Using the spin of an open shell in a 2-RDM bound: 9 electrons in 6 orbitals of the radical cation of methyl nitrite

CH₃NO₂⁺, the radical cation of methyl nitrite (SMILES CON=O, with its heavy atoms numbered from the left). Its heavy atoms lie in the xy plane. Bond lengths in Å: O2–N 1.21; N–O4 1.15. We keep 9 electrons in 6 delocalized ROHF/6-31G* orbitals of the doublet, named by their main parts, and freeze the other 22. Filled in the mean field: 1 = sp(O4), 2 = πz(N–O4) + πz(O2–N), 3 = π(N–O4), 4 = πz(N–O4) − πz(O2–N). Half filled: 5 = π*(N–O4). Empty: 6 = πz*(O2–N–O4).

H = Σ h_pq E_pq + ½ Σ (pq|rs)(E_pq E_rs − δ_qr E_ps), where E_pq = a_p†a_q + b_p†b_q, and a and b annihilate up and down electrons. Our bounds are for this finite model, defined by these rounded integrals, with h_pq = h_qp, (pq|rs) = (qp|rs) = (rs|pq) and all others zero. Repulsion integrals under 6 were replaced by their mean field. All energies are in millihartree.
h11 = −5391, h22 = −4469, h33 = −4925, h44 = −4262, h55 = −4439, h66 = −4248, h13 = −27, h15 = −23, h24 = −650, h26 = 18, h35 = 381, h46 = −524
(11|11) = 883, (11|22) = 409, (11|33) = 574, (11|44) = 463, (11|55) = 510, (11|66) = 461, (22|22) = 500, (22|33) = 460, (22|44) = 472, (22|55) = 459, (22|66) = 520, (33|33) = 610, (33|44) = 431, (33|55) = 565, (33|66) = 514, (44|44) = 517, (44|55) = 422, (44|66) = 464, (55|55) = 572, (55|66) = 516, (66|66) = 580
(12|12) = 29, (13|13) = 68, (14|14) = 55, (15|15) = 67, (16|16) = 47, (23|23) = 16, (24|24) = 181, (25|25) = 16, (26|26) = 129, (34|34) = 12, (35|35) = 179, (36|36) = 20, (45|45) = 11, (46|46) = 124, (56|56) = 29
(11|13) = 37, (11|15) = 51, (11|24) = 198, (11|26) = 85, (11|35) = −193, (11|46) = 187, (22|13) = −9, (22|15) = −9, (22|26) = −34, (22|35) = 24, (22|46) = −14, (33|15) = −11, (33|24) = 124, (33|26) = −32, (33|35) = −40, (33|46) = 86, (44|24) = −17, (44|26) = 62, (44|35) = −41, (55|13) = −6, (55|15) = −15, (55|24) = 74, (55|26) = −47, (55|35) = 20, (55|46) = 49, (66|13) = −9, (66|15) = −12, (66|24) = 38, (66|26) = −74, (66|35) = 40, (66|46) = 12
(12|14) = 39, (12|16) = 34, (13|15) = −51, (13|24) = 12, (13|26) = 14, (13|35) = −26, (13|46) = 14, (14|16) = 49, (15|24) = 11, (15|26) = 19, (15|35) = −30, (15|46) = 15, (16|56) = −7, (23|34) = 11, (23|45) = −6, (23|56) = −18, (24|26) = −7, (24|35) = −78, (24|46) = 139, (25|36) = −15, (25|56) = −8, (26|35) = −96, (26|46) = 23, (34|45) = −8, (34|56) = −10, (35|46) = −85, (36|45) = −8, (36|56) = 12

How cheaply can we narrow the window on the energy E of the lowest doublet, and how much comes from its spin alone? The variational 2-RDM (two-electron reduced density matrix) lower bound, or bootstrap, is a semidefinite program. Its unknowns are the one- and two-body moments (expectation values), and it minimizes ⟨H⟩ under conditions that the true state meets. The moments that it finds, the minimizer, need not be those of any state. They can be taken real, and averaged over spin rotations and the changes of orbitals' signs that leave H unchanged. For an open shell, averaging over rotations makes the program smaller but the bound weaker. We start with the sum rules ⟨N⟩ = 9, ⟨E_pq N⟩ = 9⟨E_pq⟩ and ⟨S²⟩ = ¾, and with ⟨O†O⟩ ≥ 0 for every O that removes two electrons (the P condition), adds two (Q) or moves one (G). Our plan from the start is to take the state with Sz = S in place of the average over rotations. In the first step we compare that with some cheap conditions, and then we set a target for the gap. At each later step we try further conditions, going on to larger ones, up to a limit, if none gains much. We shortlist them by their results, and from that list keep the cheapest that meets the target, or else the cheapest that gains at least three quarters as much as the best.

For orbital 1, say, α1 = a1†a1, β1 = b1†b1, α1′ = 1 − α1, n1 = E11, m1 = 2 − n1, q1 = n1 − 1, S1 is its spin, and s1 projects on single occupation. A configuration lists the number of electrons in each orbital. The upper bound comes from a trial state, here the lowest doublet eigenvector, at −25931.153. Its main configurations, with their weights rounded down, are 222210 93.4%, 221121 1.6%, 222012 1.3%, 211221 1.3%, 202212 0.74%, 212211 0.37%. Numbers are computed in floating point unless they are called proved. Proved bounds are rounded outwards. Unproved energies and gains can be off by 1 in their last digit, as we round them so that they add up. Working uses the printed numbers, an expectation value given without working uses the unrounded moments, and a 0 may be a small number rounded.

Step 1. P, Q and G give −25935.329, which leaves a gap of 4.176. We show a few of the moments, rounded, in units of 10⁻⁴. We mostly pick ones that differ a lot from the trial state's, or that a test below depends on.
moment | meaning | trial state | minimizer
m2n6 | holes in orbital 2 times electrons in πz*(O2–N–O4) | 531 | 652
m4n6 | holes in orbital 4 times electrons in πz*(O2–N–O4) | 870 | 975
S2·S3 | spin correlation of orbital 2 and π(N–O4) | −30 | −70
S2·S5 | spin correlation of orbital 2 and π*(N–O4) | −20 | −12
S4·S5 | spin correlation of orbital 4 and π*(N–O4) | −16 | 40
E65² | a pair from π*(N–O4) to πz*(O2–N–O4) | 15 | −230
E52E63 | electrons from orbital 2 to π*(N–O4) and from π(N–O4) to πz*(O2–N–O4) | −418 | −133
Against the trial state, the minimizer changes the terms of H that move no electrons by +6.19. Among the others, it saves most on moving two electrons from orbital 2 and π(N–O4) to π*(N–O4) and πz*(O2–N–O4) (−2.80), then a pair from orbital 2 to πz*(O2–N–O4) (−2.08), then a pair from orbital 4 to πz*(O2–N–O4) (−1.56).

In this step we search separately for inequalities that involve the total spin, and reserve up to two numbered tests for them, even if other kinds of test promise more. To find the other numbered tests, we scan thousands of simple inequalities and equations at the minimizer, and pick a few that it breaks, favouring short ones with a large estimated gain.

(1) While π*(N–O4) holds one electron, the other orbitals have spin 0 or 1, to make ½ in all. Then S5·S = ½(S² + S5² − (S − S5)²) is ¾ or −¼. So S5·S ≤ ¾ s5.
⟨S5·S⟩ = ⟨¾ s5 + S1·S5 + S2·S5 + S3·S5 + S4·S5 + S5·S6⟩ = ¾(9637) + 0 + (−12) + (−14) + 40 + 18 ≈ 7260
⟨¾ s5 − S5·S⟩ = ¾(9637) − 7260 ≈ −32, which is impossible. The trial state gives 20.2. Mixing in 32/52.2 ≈ 61% of the trial state would repair it, so alone it can close at most that much of the gap.

(2) X = α1′ + β2′ + β3′ + β4′ − β6 takes integer values, so X(X − 1) ≥ 0.
⟨½X(X − 1)⟩ = ⟨β6 + α1′β2′ + α1′β3′ + α1′β4′ − α1′β6 + β2′β3′ + β2′β4′ − β2′β6 + β3′β4′ − β3′β6 − β4′β6⟩ = 510 + 1 + 1 + 1 − 8 + 25 + 4 − 198 + 39 − 94 − 290 = −9, which is impossible. The trial state gives 10.3. So alone it can close at most 9/19.3 ≈ 47% of the gap.

(3) An orbital that is empty or doubly occupied acts as a spin ½ (Anderson's pseudospin), which adding a pair flips. W = ¼[(n5 − 1)(n6 − 1) − (E56² + E65²)] is a product of the pseudospins of π*(N–O4) and πz*(O2–N–O4). It is ¼ or −¾ if neither is singly occupied, and otherwise 0. So W ≤ ¼(1 − s5).
⟨¼(1 − s5) − W⟩ = ⟨¼ + ¼ q5 − ¼ s5 − ¼ q5n6 + ½ E65²⟩ = 2500 + ¼(359) − ¼(9637) − ¼(407) + ½(−230) ≈ −36, which is impossible. The trial state gives 91.

Erdahl's T1 condition is ⟨O†O + OO†⟩ ≥ 0 for any sum O of products of three annihilators. The three-body terms cancel. T2 is like T1, but for products of a creator followed by two annihilators. Braces limit O to some orbitals. Three sets in braces give the orbitals for each of O's three factors. Doublet or quartet limits O to that spin. We can ask that a few orbitals have a positive reduced density matrix, with only the electron numbers and spins that the other orbitals can complete. Its higher moments are new unknowns, shared with any other condition on those orbitals.
A condition's cost is its number of Lagrange multipliers: one for an equation or inequality, and r(r + 1)/2 for each spin block with r rows, which makes 2034 for P, Q and G. Its least eigenvalue is that of its matrix at the current minimizer, in the moments' units, with a row for each distinct product of operators. Its gain is the rise in the bound when we add it and solve again. A density matrix has a row for each allowed state. Higher moments are chosen to make the least eigenvalue as large as possible, even where kept conditions share them.
Instead of averaging over rotations, we can take the member |ψ⟩ of the multiplet with Sz = S. Its up and down moments are then separate unknowns, the sum rules say that N↑ − 5, N↓ − 4 and S₊ = Σ a_p†b_p annihilate it, and each block has one change in Sz instead of one spin.
To search for good orbitals for a type of condition, we estimate the gains of many choices, solve with up to three of the most promising, and list the best. Other candidates may just take the orbitals of a numbered test. In all we solve with 13 conditions, and list 10.
condition | cost | least eigenvalue | gain
(2) alone | 1 | – | 0.050
(1) alone | 1 | – | 0.072
(1) for every choice of orbitals | 6 | – | 0.073
density matrix of {5,6} | 14 | −24 | 0.221
(3) for every choice of orbitals | 30 | – | 0.073
doublet T1 on {2,6}{3,4,5,6}{3,4,5,6} | 406 | −51 | 0.556
T1 on {2,4,6}{2,4,5,6}{3,4,5,6} | 685 | −101 | 0.736
quartet T2 on {3,4,5,6}†{2,4,5,6}{3,4,5,6} | 820 | −64 | 1.362
quartet T2 on {2,3,4,5,6} | 1275 | −64 | 1.893
P, Q and G for Sz = S | 5772 | – | 3.045
Taking Sz = S gains most in this table, but we put a low cap on the others' cost. Adding all of T1 instead would gain 0.931 at a cost of 2695. As planned, we take Sz = S from now on, and the gap falls to 1.131. We set a target of 0.2.

Step 2.
moment | meaning | trial state | minimizer
s5 | π*(N–O4) singly occupied | 9652 | 9618
q5n6 | excess electrons in π*(N–O4) times electrons in πz*(O2–N–O4) | 347 | 408
α3 − β3 | spin density of π(N–O4) | 323 | 341
α5 − β5 | spin density of π*(N–O4) | 9625 | 9590
E62E53 | electrons from orbital 2 to πz*(O2–N–O4) and from π(N–O4) to π*(N–O4) | 1508 | 1596

The negative eigenvalues of the whole T1 matrix, over spin orbitals, add up to −88 in those units, with most weight on products of the orbitals 236 (15%), 346 (13%), 366 (13%) and 266 (13%). Those of T2 add up to −1274, led by 4†26 (5%), 6†45 (4%), 2†46 (4%) and 6†56 (3%).

(4) In a doublet, the spins of orbital 2 and πz*(O2–N–O4) are correlated equally along every axis, since 3 S2z S6z − S2·S6 has spin 2, which can't couple ½ to ½.
⟨3 S2z S6z − S2·S6⟩ = ⟨−½ α2′α6 + ½ β2′α6 + ½ α2′β6 + a2†b6†b2a6 − ½ β2′β6⟩ = −½(205) + ½(115) + ½(96) + 73 − ½(161) = −4.5, which is impossible.

T2′ extends T2 by letting each of its two squares add its own single annihilators, on any of the same orbitals, to O. Spin-resolved P, Q and G count only the part of O|ψ⟩ whose spin equals its Sz = M ≥ 0. With O′ = [S₊, O] and O″ = [S₊, O′], its squared norm is ⟨O†O⟩ − ⟨O′†O′⟩/(2M + 2) + ⟨O″†O″⟩/(2(2M + 2)(2M + 3)). The quadrupole sum rules say that all two-body operators of spin 2 have zero expectation in a doublet.
We solve with 15 conditions, and list 11.
condition | cost | least eigenvalue | gain
quadrupole sum rules | 120 | – | 0.172
density matrices of all pairs | 315 | – | 0.071
density matrices of {2,3,4}, {2,4,5}, {2,4,6} and {3,5,6} | 400 | – | 0.155
T2 on {2,4}†{2,4}{2,4,6} | 548 | −7.9 | 0.061
T1 on {2,4,5,6} | 620 | −7.4 | 0.016
spin-resolved P | 786 | 12 | 0.000
spin-resolved Q | 786 | 0 | 0.000
T2′ on {2,4}†{2,4}{3,5} | 1128 | −12 | 0.104
T2′ on {2,4,6}†{2,4}{3,5} | 2318 | −25 | 0.276
T1 on {2,3,4,5,6} | 2660 | −32 | 0.295
spin-resolved G | 3294 | −7.6 | 0.090
We keep T2′ on {2,4,6}†{2,4}{3,5}, and the gap falls to 0.855.

Step 3.
moment | meaning | trial state | minimizer
q5 | excess electrons in π*(N–O4) | 334 | 352
s5 | π*(N–O4) singly occupied | 9652 | 9631
α3 − β3 | spin density of π(N–O4) | 323 | 331
α5 − β5 | spin density of π*(N–O4) | 9625 | 9605
E53E64 | electrons from π(N–O4) to π*(N–O4) and from orbital 4 to πz*(O2–N–O4) | 1687 | 1756

The negative eigenvalues of T1 add up to −29, led by 346 (16%), 236 (16%), 456 (14%) and 366 (13%). Those of T2 add up to −469, led by 6†56 (5%), 6†36 (4%), 6†46 (3%) and 4†36 (3%).

(5) In a doublet, the spins of π(N–O4) and π*(N–O4) are correlated equally along every axis, since 3 S3z S5z − S3·S5 has spin 2, which can't couple ½ to ½.
⟨3 S3z S5z − S3·S5⟩ = ⟨−½ α3′α5 + ½ β3′α5 + ½ α3′β5 + a3†b5†b3a5 − ½ β3′β5⟩ = −½(14) + ½(338) + ½(9) + 0 − ½(338) = −2.5, which is impossible.

We solve with 13 conditions, and list 10.
condition | cost | least eigenvalue | gain
density matrix of {3,5,6} | 100 | – | 0.073
quadrupole sum rules | 120 | – | 0.113
density matrices of all pairs | 315 | – | 0.022
T2 on {2,3,4,5}†{3}{5,6} | 672 | −2.2 | 0.011
spin-resolved Q | 786 | 0 | 0.000
spin-resolved P | 786 | 11 | 0.000
T1 on {3,5}{2,3,4,6}{2,4,5,6} | 1812 | −8.7 | 0.105
T1 on {2,3,4,5,6} | 2660 | −8.7 | 0.105
spin-resolved G | 3294 | −0.74 | 0.031
T2 on {2,4,6}†{1,3,5}{2,4,6} | 7398 | −18 | 0.830
We keep T2 on {2,4,6}†{1,3,5}{2,4,6}, and the gap falls to 0.025.

That meets the target. All three spin-resolved conditions and the quadrupole sum rules, in place of our additions, would leave 0.926. Leaving out each addition in turn would lose 0.000 and 0.830. So T2′ on {2,4,6}†{2,4}{3,5}, the costliest that the target can spare, could now be dropped, which would save 2318 and leave a gap of 0.025. For comparison, P, Q and G for Sz = S would leave 0.381 with all of T1 at a cost of 8610, or 0.000 with all of T2′ at a cost of 109632.

For the conditions that we kept, the Lagrange multipliers write H as a constant plus terms with nonnegative expectation values (a sum-of-squares certificate, too long to print). Rounding them and the trial state, checking in exact arithmetic and rounding the result outwards proves −25931.179 ≤ E ≤ −25931.153.
Evaluating the certificate in the trial state shows where the remaining gap is, rounded so as to add up: 0.014 in Q, 0.009 in G and 0.002 in T2 on {2,4,6}†{1,3,5}{2,4,6}. The other conditions have under 0.001 each.